The mixture A₂₀B₆ in a one-dimensional trap, with contact forces

20 bosons A of mass 3 and six bosons B of mass 4 move in ℝ, each with p²/2m + ½mx² (ħ = ω = 1). A pair at distance r has V = 0 for AA, V = −0.1δ(r) for AB and V = −0.1δ(r) for BB. E is the ground-state energy.

Bounds, including those on the pairs' levels, are rounded outwards (lower ones down, upper ones up). The gap and percentages come from the printed numbers.

The total mass is 60 + 24 = 84. Post's identity makes H − 1/2 a sum of pair terms ½wp² + ½kr² + V, with k = mm′/84 and w = (m + m′)²/(84mm′). For gδ(r) the lowest level is η√(wk), where 2Γ(¾ − η/2)/Γ(¼ − η/2) = −γ and γ = g/(w³k)^¼.
pair | number | k | w | √(wk) | γ | η | level ≥
AA | 190 | 3/28 | 1/21 | 0.07143 | 0 | 0.5000 | 0.0357
AB | 120 | 1/7 | 7/144 | 0.08333 | −1.5712 | −1.1484 | −0.0957
BB | 15 | 4/21 | 1/21 | 0.09524 | −1.4849 | −1.0088 | −0.0961
So E ≥ 0.5 + 190 × 0.0357 − 120 × 0.0957 − 15 × 0.0961 = −5.6425.

The internal kinetic energy of A₂₀ and B₆ can be reshared, since any normalized mix of pᵢ − P/N, pⱼ − P′/N′ and two species' relative momentum is conjugate to r, with P and P′ their total momenta. A share s from N bosons of total mass M gives like pairs w = 4s/M, and n unlike pairs √w = Σ√(s(N − 1)²/Mn) + √((M + M′)²/84MM′n). A gives 0.22 (was 5/7) to AA and 0.78 (was 2/7) to AB; B gives 0.62 (was 5/7) to AB and 0.38 (was 2/7) to BB (30 ms to optimize).
pair | w, rounded down | √(wk) | γ | η | level ≥
AA | 0.22 × 1/15 ≥ 0.014666 | 0.03964 | 0 | 0.5000 | 0.0198
AB | [√(0.78 × 361/7200) + √(0.62 × 5/576) + √(7/14400)]² ≥ 0.085947 | 0.1108 | −1.0247 | −0.3717 | −0.0412
BB | 0.38 × 1/6 ≥ 0.063333 | 0.1098 | −1.199 | −0.5923 | −0.0651
Now E ≥ 0.5 + 190 × 0.0198 − 120 × 0.0412 − 15 × 0.0651 = −1.6585.

From above take exp(−½Σar²), with a = 0.125 for AA, 0.329 for AB and 0.52 for BB. A pair has ⟨r²⟩ = (1/2)R and ⟨δ⟩ = 1/√(πR), where R is its resistance in a network of conductances a. Modes within A have stiffness 20 × 0.125 + 6 × 0.329 = 4.474 and within B have stiffness 20 × 0.329 + 6 × 0.52 = 9.7. Energies are rounded up.
pair | R | (1/4)a(1/m + 1/m′) | (1/4)kR | ⟨V⟩ | all such pairs
AA | 2/4.474 ≈ 0.4470 | 0.02084 | 0.01198 | 0 | 6.23580
AB | (19/20)/4.474 + (5/6)/9.7 + 1/39.48 ≈ 0.32358 | 0.04798 | 0.01156 | −0.09918 | −4.75680
BB | 2/9.7 ≈ 0.2062 | 0.06500 | 0.00982 | −0.12424 | −0.74130
With the centre of mass, E ≤ 1.2377.

So −1.6585 ≤ E ≤ 1.2377. The gap 2.8962 is 21% of the trial state's Σ|⟨V⟩| = 13.8, and resharing closed 58% of Post's. Gaussians of the unrounded widths overshoot the reshared levels by totals of 0.0726 for AA, 2.3980 for AB and 0.4121 for BB, leaving 0.0135 for the trial state's extra kinetic energy and rounding.

Changing only AB gives:
V for AB | A's share to AB | Post | reshared | upper
0.1δ(r) | 0.37 | 16.005 | 16.568 | 19.953
−0.05δ(r) | 0.56 | 4.761 | 5.715 | 6.806
−0.2δ(r) | 0.95 | −43.287 | −21.689 | −12.603